Two-electron density-matrix bounds for triplet o-benzyne (C₆H₄), (8e, 8o)

The model geometry, chosen for the triplet, is planar C2v, with these bond lengths in Å: C1–C2 1.40; C1–C6, C2–C3 1.38; C3–C4, C5–C6 1.41; C4–C5 1.39; C3–H1, C6–H4 1.09; C4–H2, C5–H3 1.09. Angles: C5–C4–C3 120°, H2–C4–C3 120°, H1–C3–C4 121°. H is the Coulomb Hamiltonian of 8 electrons in the 8 natural orbitals of a ³B₂ CASSCF/def2-SVP solution, with 16 inner orbitals (9 a₁, 7 b₂) kept full. This finite model is defined by its integrals in double precision, and its lower bounds say nothing about the continuum.

Orbitals (C2v labels; main atomic weights):
1 (b₁): π(C–C); C4/C5 2p 42%, C3/C6 2p 33%
2 (a₂): π(C–C); C3/C6 2p 66%, C1/C2 2p 18%
3 (b₁): π(C1–C2, C4–C5); C1/C2 2p 56%, C4/C5 2p 43%
4 (a₁): in-plane π(C1–C2); C1/C2 2p 82%, C1/C2 2s 13%
5 (b₂): in-plane π*(C1–C2); C1/C2 2p 70%, C1/C2 2s 24%
6 (a₂): π*(C1–C2, C4–C5); C1/C2 2p 55%, C4/C5 2p 44%
7 (b₁): π*(C–C); C3/C6 2p 66%, C1/C2 2p 19%
8 (a₂): π*(C–C); C4/C5 2p 41%, C3/C6 2p 33%

The determinant Φ with occupations |22211000⟩ and unpaired spins up lies at −229.2174 hartree. E is H's lowest triplet eigenvalue, in millihartree (mEh) from there, and −E will be called the correlation energy. How closely does each positivity condition bound E, and what does it forbid?

Energy bounds are rounded outwards (lower ones down, upper ones up). The gaps and percentages that follow come from the printed numbers, and are rounded down where marked ≥.

⟨H⟩ is linear in the one- and two-electron density matrices (the moments), so its minimum under conditions that every state obeys is a lower bound, here certified in interval arithmetic. The minimizing moments are called the optimum. With annihilators a, occupations n = a†a and their total N, ⟨B†B⟩ ≥ 0 for any linear combination B of monomials aa (D), a†a† (Q) or a†a (G). For aaa (T1) or a†aa (T2), the three-electron terms cancel in ⟨B†B + BB†⟩ ≥ 0. With S_z = S = 1, the sum rules are ⟨X(N↑ − 5)⟩ = ⟨X(N↓ − 3)⟩ = ⟨XS₊⟩ = 0 for X = 1 or a†a. They fix 10 ↑↑, 15 ↑↓ and 3 ↓↓ electron pairs, and 3, 15 and 10 hole pairs. The 840 distinct moments fill blocks of these sizes.
operators | A₁ | A₂ | B₁ | B₂
D, Q, ΔS_z = 0 | 20 | 12 | 12 | 20
D, Q, ΔS_z = ±1 | 6 | 6 | 6 | 10
G, ΔS_z = 0 | 40 | 24 | 24 | 40
G, ΔS_z = ±1 | 20 | 12 | 12 | 20
T1, ΔS_z = ±1/2 | 52 | 60 | 60 | 52
T1, ΔS_z = ±3/2 | 15 | 13 | 13 | 15
T2, ΔS_z = ±1/2 | 164 | 204 | 204 | 164
T2, ΔS_z = ±3/2 | 52 | 60 | 60 | 52

H couples Φ by V = 105 mEh to a function with occupations |21111110⟩ that lies Δ = 680 above it, so those two alone reach about Δ/2 − √(V² + Δ²/4) = −16. Full CI (596 ³B₂ functions) gives a state Ψ with the leading weights |22211000⟩ 0.856, |21111110⟩ 0.032, |22011200⟩ 0.022, |20211020⟩ 0.021, |12111101⟩ 0.013, |11211011⟩ 0.013 and occupations 1.956, 1.892, 1.880, 1.008, 0.993, 0.121, 0.110, 0.042. Ψ proves E ≤ −81.204 and is numerically exact, so a lower bound's gap to that is its own slack. Among cheaper upper bounds, CISD (99 functions) gives −74.2, CISDT (293 functions) gives −75.9 and CISDTQ (495 functions) gives −81.092, with excitations counted by orbital occupations.

In the ladder, Pauli caps each spin orbital at one electron. An eigenvalue is the least value of a condition's mean square over B with coefficients of norm 1, and the last column has those below −10⁻⁵ of the next two conditions, at each optimum.
conditions | E ≥ | gap | gap over −E | seconds | eigenvalues
D | −2361 | 2279.796 | 2807% | 0.5 | Q −2.6, G −11
D+Pauli | −2121 | 2039.796 | 2512% | 0.4 | Q −1.0, G −4.5
DQ | −959 | 877.796 | 1081% | 0.6 | G −2.2, T1 −0.38
DG | −101.10 | 19.896 | 25% | 0.9 | Q −0.042, T1 −0.045
DQG | −95.96 | 14.756 | 18% | 1.8 | T1 −0.016, T2 −0.027
DQG+T1 | −86.51 | 5.306 | 6.5% | 2.9 | T2 −0.0048
DQG+T2 | −81.976 | 0.772 | 0.95% | 18 | T1 −0.00012
DQG+T1+T2 | −81.969 | 0.765 | 0.94% | 17 | –

D alone lets orbital 1 [π(C–C)] hold 3.48 electrons, and Pauli closes 11% of the D gap.

The D+Pauli optimum violates Q, for example on orbitals 1, 2 [π(C–C)] and 3 [π(C1–C2, C4–C5)]. Take B₁ = a†₂↑a†₃↑ and B₂ = a†₁↑a†₂↑.
rounded mean of | Ψ | D+Pauli
B₁†B₁ = (1−n₂↑)(1−n₃↑) = 1 − n₂↑ − n₃↑ + n₂↑n₃↑ | 0.008 | 0.131
B₂†B₂ = (1−n₁↑)(1−n₂↑) = 1 − n₁↑ − n₂↑ + n₁↑n₂↑ | 0.002 | 0.024
B₁†B₂ = (1 − n₂↑)a†₁↑a₃↑ | 0.001 | −1.042
In the last column the cross term's size exceeds the Cauchy–Schwarz limit √(0.131×0.024) = 0.056. For B = B₁ + B₂, ⟨B†B⟩ = 0.131 + 0.024 − 2×1.042 = −1.929, against 0.012 in Ψ. In all, Q closes 57% of the D+Pauli gap. Imposing this 2×2 block alone gives E ≥ −2056, or 5.6% of the gain from Q. All of Q on these 3 orbitals gives E ≥ −1724, or 34% of that gain.

The DQ optimum violates G, for example on orbitals 1 [π(C–C)] and 5 [in-plane π*(C1–C2)]. For B = a†₅↑a₁↓, B†B = n₁↓(1−n₅↑) = n₁↓ − n₁↓n₅↑ has the mean 0.014 in Ψ, but −0.950 in that optimum. In all, G closes 98% of the DQ gap. Imposing this inequality alone gains next to nothing. All of G on these 2 orbitals gives E ≥ −957, or 0.2% of the gain from G.

The DG optimum violates Q, for example on orbitals 2 [π(C–C)], 3 [π(C1–C2, C4–C5)], 6 [π*(C1–C2, C4–C5)] and 7 [π*(C–C)]. Take B₁ = a†₂↑a†₇↑ and B₂ = a†₃↑a†₆↑.
rounded mean of | Ψ | DG
B₁†B₁ = (1−n₂↑)(1−n₇↑) = 1 − n₂↑ − n₇↑ + n₂↑n₇↑ | 0.020 | 0.008
B₂†B₂ = (1−n₃↑)(1−n₆↑) = 1 − n₃↑ − n₆↑ + n₃↑n₆↑ | 0.016 | 0.007
B₁†B₂ = a₇↑a₂↑a†₃↑a†₆↑ = a†₃↑a†₆↑a₇↑a₂↑ | −0.008 | −0.021
In the last column the cross term's size exceeds the Cauchy–Schwarz limit √(0.008×0.007) = 0.007. For B = B₁ + B₂, ⟨B†B⟩ = 0.008 + 0.007 − 2×0.021 = −0.027, against 0.020 in Ψ. In all, Q closes 26% of the DG gap. Imposing this 2×2 block alone gives E ≥ −100.55, or 11% of the gain from Q. All of Q on these 4 orbitals gives E ≥ −99.75, or 26% of that gain.

The DQG optimum violates T1, for example on orbitals 2 [π(C–C)], 3 [π(C1–C2, C4–C5)], 6 [π*(C1–C2, C4–C5)] and 7, 8 [π*(C–C)]. Take B₁ = a₈↑a₇↑a₆↑ and B₂ = a₈↑a₃↑a₂↑ (braces are anticommutators).
rounded mean of | Ψ | DQG
{B₁†, B₁} = n₆↑n₇↑n₈↑ + (1−n₆↑)(1−n₇↑)(1−n₈↑) = 1 − n₆↑ − n₇↑ − n₈↑ + n₆↑n₇↑ + n₆↑n₈↑ + n₇↑n₈↑ | 0.865 | 0.878
{B₂†, B₂} = n₂↑n₃↑n₈↑ + (1−n₂↑)(1−n₃↑)(1−n₈↑) | 0.015 | −0.002
{B₁†, B₂} = [n₈↑ + (1−n₈↑)]a†₆↑a†₇↑a₃↑a₂↑ = a†₆↑a†₇↑a₃↑a₂↑ | −0.074 | −0.080
The last column's −0.002 for B₂ is already impossible, and the cross term makes it worse. For B = B₁ + 7B₂, ⟨B†B + BB†⟩ = 0.878 − 49×0.002 − 14×0.080 = −0.340, against 0.564 in Ψ. In all, T1 closes 64% of the DQG gap. Imposing this 2×2 block alone gives E ≥ −95.85, or 1.2% of the gain from T1. All of T1 on these 5 orbitals gives E ≥ −94.66, or 14% of that gain.

The DQG optimum violates T2, for example on orbitals 2 [π(C–C)], 6 [π*(C1–C2, C4–C5)] and 8 [π*(C–C)]. For B = a†₆↓a₈↑a₂↑, {B†, B} = n₂↑(1−n₆↓)n₈↑ + (1−n₂↑)n₆↓(1−n₈↑) = n₆↓ − n₂↑n₆↓ + n₂↑n₈↑ − n₆↓n₈↑ has the mean 0.011 in Ψ, but −0.009 in that optimum. In all, T2 closes 95% of the DQG gap. Imposing this inequality alone gives E ≥ −95.86, or 0.7% of the gain from T2. All of T2 on these 3 orbitals gives E ≥ −95.62, or 2.4% of that gain.

T2 closes 86% of the DQG+T1 gap. Its eigenvalue −0.0048 at that optimum belongs to B = 0.31 a†₈↑a₇↓a₇↑ + 0.31 a†₃↑a₆↓a₁↑ + 0.29 a†₈↑a₆↓a₆↑ + 0.20 a†₂↓a₇↓a₁↓ − 0.20 a†₂↑a₇↑a₁↓ + …

The optima's moments, here and above, are uncertified. In this selection, n with no arrow counts both spins, and S is an orbital's spin.
rounded mean of | Ψ | DQG+T1+T2 | DQG+T1 | DQG | DQ
n₁ | 1.956 | 1.955 | 1.953 | 1.945 | 1.000
n₂ | 1.892 | 1.890 | 1.877 | 1.874 | 1.000
n₃ | 1.880 | 1.876 | 1.860 | 1.856 | 1.000
n₄ | 1.008 | 1.008 | 1.021 | 1.023 | 1.000
n₅ | 0.993 | 0.992 | 0.987 | 0.986 | 1.000
n₆ | 0.121 | 0.124 | 0.137 | 0.138 | 1.000
n₇ | 0.110 | 0.112 | 0.123 | 0.125 | 1.000
n₈ | 0.042 | 0.043 | 0.043 | 0.053 | 1.000
a†₆↑a†₆↓a₃↓a₃↑ | −0.147 | −0.147 | −0.149 | −0.144 | 0.000
a†₇↑a†₇↓a₂↓a₂↑ | −0.146 | −0.146 | −0.148 | −0.146 | 0.000
a†₈↑a†₈↓a₁↓a₁↑ | −0.046 | −0.045 | −0.043 | −0.026 | 0.000
S₄·S₅ | 0.245 | 0.245 | 0.240 | 0.239 | 0.062
S₂·S₆ | −0.022 | −0.023 | −0.022 | −0.023 | 0.083

So −81.969 ≤ E ≤ −81.204. CISD provably holds at least 74.2/95.96 ≥ 77.3% of the correlation energy by DQG, and 74.2/81.969 ≥ 90.5% by DQG+T1+T2.